Blume–Emery–Griffiths model on the stacked triangular lattice, with J₁, J₂, J₃′, K₁ and D

The infinite stacked triangular lattice consists of the integer points (x, y, z), with metric R² = x² + xy + y² + 2z². Each site has a spin S = 0 or ±1, and H = Σ J SᵢSⱼ + Σ K Sᵢ²Sⱼ² + Σ D Sᵢ², counting each pair once, with couplings labelled by symmetry class.

class | R² | example | pairs per site
1 | 1 | (0,0,0) to (1,0,0) | 3
2 | 2 | (0,0,0) to (0,0,1) | 1
3′ | 3 | (0,0,0) to (1,1,0), Δz = 0 | 3

Bound the ground-state energy per site, E₀, for (J₁, J₂, J₃′, K₁, D) = (3, 1, −1, 3, 2), (3, 1, 1, 3, −2), (3, −3, 3, 1, 7) and (−3, 1, 3, −1, 9).

With spatial averages Q = ⟨S²⟩, C = ⟨SᵢSⱼ⟩ and X = ⟨Sᵢ²Sⱼ²⟩, the energy per site is E = 3J₁C₁ + J₂C₂ + 3J₃′C₃′ + 3K₁X₁ + DQ. An inequality that holds in every state of a small cluster can be averaged over all the cluster's symmetry images. That makes it a linear constraint on these moments in any configuration, periodic or not. Below, a, b, c, … are the values on a cluster's sites, in order, and brackets give the classes of their pairs. Each step adds a constraint that the last optimum violates, and minimizes E again. The steps were picked from a wider search, with the final certificate known.

For (3, 1, −1, 3, 2), E = 2Q + 9C₁ + C₂ − 3C₃′ + 9X₁. Term by term, E ≥ −13 at the moments (Q, C₁, C₂, C₃′, X₁) = (0, −1, −1, 1, 0).
On the pair a (0,0,0), b (1,1,0) [in class 3′], the integer N = a−b has ⟨N⟩ = 0 and ⟨N²⟩ = 2Q − 2C₃′, so N(N−1) ≥ 0 gives L₁ = Q − C₃′ ≥ 0. It was −1 at the last optimum; now linear programming gives E ≥ −11 at (1, −1, −1, 1, 0).
On (0,0,0), (1,0,0) [in class 1], ab + a²b² ≥ 0 in all 3² states, so L₂ = C₁ + X₁ ≥ 0. It was −1; now E ≥ −2 at (1, −1, −1, 1, 1).
On the equilateral triangle a (0,0,0), b (1,0,0), c (0,1,0) [all pairs in class 1], 2a² + 2b² + 2c² + 3ab + 3ac + 3bc − a²b² − a²c² − b²c² ≥ 0 in all 3³ states, so L₃ = 2Q + 3C₁ − X₁ ≥ 0. It was −2, but (1, −1/2, −1, 1, 1/2) still reaches −2.
On the sites of L₂, −a² − b² + a²b² ≥ −1 in all 3² states, so L₄ = 1 − 2Q + X₁ ≥ 0. It was −1/2; now E ≥ −5/3 at (2/3, −1/3, −1, 2/3, 1/3).
On (0,0,0), (0,0,1) [in class 2], a² + b² + 2ab ≥ 0 in all 3² states, so L₅ = Q + C₂ ≥ 0. It was −1/3; now E ≥ −4/3 at (2/3, −1/3, −2/3, 2/3, 1/3).
The certificate is E + 4/3 = 3L₁ + 8L₂ + (1/3)L₃ + (4/3)L₄ + L₅, in which no term is negative. From above, a search of periodic cells suggests S = −1 where 2x − 2y + 3z ≡ 0, 1 mod 6; S = +1 for 3, 4; otherwise S = 0 (6-site cell). Per cell SᵢSⱼ sums to −6 over 18, −4 over 6 and 12 over 18 pairs, which matches the optimum, so E₀ = −4/3.
Relative to the ordering energy (a uniformly random configuration’s energy minus this one’s), 16/3 + 4/3 = 20/3, the gap went 175%, 145%, 10%, 10%, 5.0%, 0, and dropping one constraint reopens it to 25% (L₁), 40% (L₂), 10% (L₃), 10% (L₄) or 5.0% (L₅). For general couplings the multipliers are −3J₃′ on L₁, (3J₃′ + 6K₁ + D − J₂)/2 on L₂, (6J₁ + J₂ − 3J₃′ − 6K₁ − D)/6 on L₃, (3J₁ + 2J₂ − 6J₃′ − 3K₁ − 2D)/3 on L₄ and J₂ on L₅. Varying J₃′ alone, the proof holds for −19/3 ≤ J₃′ ≤ −1/3. Below −19/3 the structure is beaten by S = −1 where 2x − 2y + 3z ≡ 0, 1, 2 mod 6; otherwise S = +1 (6-site cell), with moments (1, −1/3, −1, 1, 1). Above −1/3 it is beaten by S = 0 everywhere, with moments (0, 0, 0, 0, 0).

For (3, 1, 1, 3, −2), E = −2Q + 9C₁ + C₂ + 3C₃′ + 9X₁. With L₁ to L₅, E ≥ −5 at (2/3, −1/3, −2/3, −1, 1/3).
On (2,0,0), (0,1,0), (1,2,0) [all pairs in class 3′], ab + ac + bc ≥ −1 in all 3³ states, so L₆ = 1 + 3C₃′ ≥ 0. It was −2; now E ≥ −3 at (2/3, −1/3, −2/3, −1/3, 1/3).
On the centred triangle a (1,−1,0), b (−1,0,0), c (0,0,0), d (0,1,0) [ac, bc, cd in class 1; ab, ad, bd in 3′], a² + b² + d² + 2ab + ac + 2ad + bc + 2bd + cd ≥ 0 in all 3⁴ states, so L₇ = Q + C₁ + 2C₃′ ≥ 0. It was −1/3; now E ≥ −5/2 at (2/3, −1/3, −2/3, −1/6, 1/3).
On the rhombus a (0,0,0), b (1,0,0), c (0,1,0), d (1,1,0), add these lines, whose means follow the arrows:
  2(b² + c²) + a² + d² → 6Q
  4bc + 3(ab + ac + bd + cd) → 16C₁
  2ad → 2C₃′
Over 3⁴ states the least sum is 0, so L₈ = 3Q + 8C₁ + C₃′ ≥ 0. It was −5/6; now E ≥ −12/5 at (3/5, −1/5, −3/5, −1/5, 1/5).
On the sites of L₃, −a² − b² − c² + a²b² + a²c² + b²c² ≥ −1 in all 3³ states, so L₉ = 1 − 3Q + 3X₁ ≥ 0. It was −1/5; now E ≥ −2 at (1/2, −1/6, −1/2, −1/6, 1/6).
The certificate is E + 2 = 3L₂ + L₅ + (6/5)L₇ + (3/5)L₈ + 2L₉. Take S = −1 at (0,0,0); S = +1 at (0,0,1); otherwise S = 0, with periods (1,0,1), (1,0,−1), (0,2,0) (4-site cell). Per cell SᵢSⱼ sums to −2 over 12, −2 over 4 and −2 over 12 pairs, which matches the optimum, so E₀ = −2.
Relative to the ordering energy, 8/3 + 2 = 14/3, the gap went 64%, 21%, 11%, 8.6%, 0, and dropping one constraint reopens it to 7.1% (L₂), 11% (L₅), 8.6% (L₇), 11% (L₈) or 8.6% (L₉). As X₁ = 1/6 + (3/2)L₂ + (1/10)L₇ − (1/5)L₈ − (1/6)L₉, any configuration within ε of E₀ has 1/6 − (1/3)ε ≤ X₁ ≤ 1/6 + (1/2)ε.

For (3, −3, 3, 1, 7), E = 7Q + 9C₁ − 3C₂ + 9C₃′ + 3X₁. With L₁ to L₉, E ≥ −3 at (0, 0, 1, 0, 0).
On the sites of L₅, (a−b)(a−b−1) ≥ 0 gives L₁₀ = Q − C₂ ≥ 0. It was −1; now E ≥ −1/2 at (1/2, −1/6, 1/2, −1/6, 1/6).
The certificate is E + 1/2 = (3/2)L₂ + (43/10)L₇ + (2/5)L₈ + (1/2)L₉ + 3L₁₀. Take S = −1 at (0,0,0); S = +1 at (0,1,0); otherwise S = 0, with periods (0,0,1), (2,0,0), (0,2,0) (4-site cell). Per cell SᵢSⱼ sums to −2 over 12, 2 over 4 and −2 over 12 pairs, which matches the optimum, so E₀ = −1/2.
Relative to the ordering energy, 6 + 1/2 = 13/2, the gap went 38%, 0, and dropping one constraint reopens it to 2.6% (L₂), 33% (L₇), 5.1% (L₈), 1.5% (L₉) or 38% (L₁₀). The simpler choice of S = 0 everywhere has moments (0, 0, 0, 0, 0), so the certificate's nonzero term is L₉ = 1, and it lies (1/2)·1 = 1/2 above the lower bound.

For (−3, 1, 3, −1, 9), E = 9Q − 9C₁ + C₂ + 9C₃′ − 3X₁. With L₁ to L₁₀, E ≥ −15 at (0, 1, 0, −1/3, 1).
On the sites of L₂, (a−b)(a−b−1) ≥ 0 gives L₁₁ = Q − C₁ ≥ 0. It was −1; now E ≥ −7 at (1, 1, −1, −1/3, 1).
On (0,0,0), (1,0,0), (1,1,0) [ab, bc in 1; ac in 3′], (2b−a−c)(2b−a−c−1) ≥ 0 gives L₁₂ = 3Q − 4C₁ + C₃′ ≥ 0. It was −4/3; now E ≥ −33/7 at (3/7, 5/21, −3/7, −1/3, 1).
On the sites of L₂, a² + b² − 2a²b² ≥ 0 in all 3² states, so L₁₃ = Q − X₁ ≥ 0. It was −4/7; now E ≥ −4 at (1, 2/3, −1, −1/3, 1).
On the sites of L₁₂, a² + 2b² + c² − 2ab + 2ac − 2bc − a²b² − b²c² ≥ 0 in all 3³ states, so L₁₄ = 2Q − 2C₁ + C₃′ − X₁ ≥ 0. It was −2/3; now E ≥ −16/9 at (4/9, 2/9, −4/9, −1/3, 1/9).
On the sites of L₂, −ab + a²b² ≥ 0 in all 3² states, so L₁₅ = −C₁ + X₁ ≥ 0. It was −1/9; now E ≥ −5/3 at (7/15, 1/5, −7/15, −1/3, 1/5).
On the sites of L₇, a² + b² + d² + 2ab − ac + 2ad − bc + 2bd − cd ≥ 0 in all 3⁴ states, so L₁₆ = Q − C₁ + 2C₃′ ≥ 0. It was −2/5; now E ≥ −1 at (1, 1/3, −1, −1/3, 1).
The certificate is E + 1 = L₅ + 3L₁₄ + 3L₁₆ + (1 − Q). Take S = −1 where y + 2z ≡ 0, 1 mod 4; otherwise S = +1 (4-site cell). Per cell SᵢSⱼ sums to 4 over 12, −4 over 4 and −4 over 12 pairs, which matches the optimum, so E₀ = −1.
Relative to the ordering energy, 14/3 + 1 = 17/3, the gap went 247%, 106%, 66%, 53%, 14%, 12%, 0, and dropping one constraint reopens it to 30% (L₁₄) or 12% (L₁₆). Dropping just L₅ costs nothing. For general couplings the multipliers are 3K₁ − 2J₁ − J₃′ on L₄, J₂ on L₅, −2J₁ − J₃′ on L₁₄, J₁ + 2J₃′ on L₁₆ and J₁ + J₂ + 2J₃′ − 6K₁ − D on (1 − Q). Varying J₂ alone, the proof holds for J₂ ≥ 0. Below 0 the structure is beaten by S = −1 where y ≡ 0, 1 mod 4; otherwise S = +1 (4-site cell), with moments (1, 1/3, 1, −1/3, 1).

The searches whose results were kept took 0.6 s.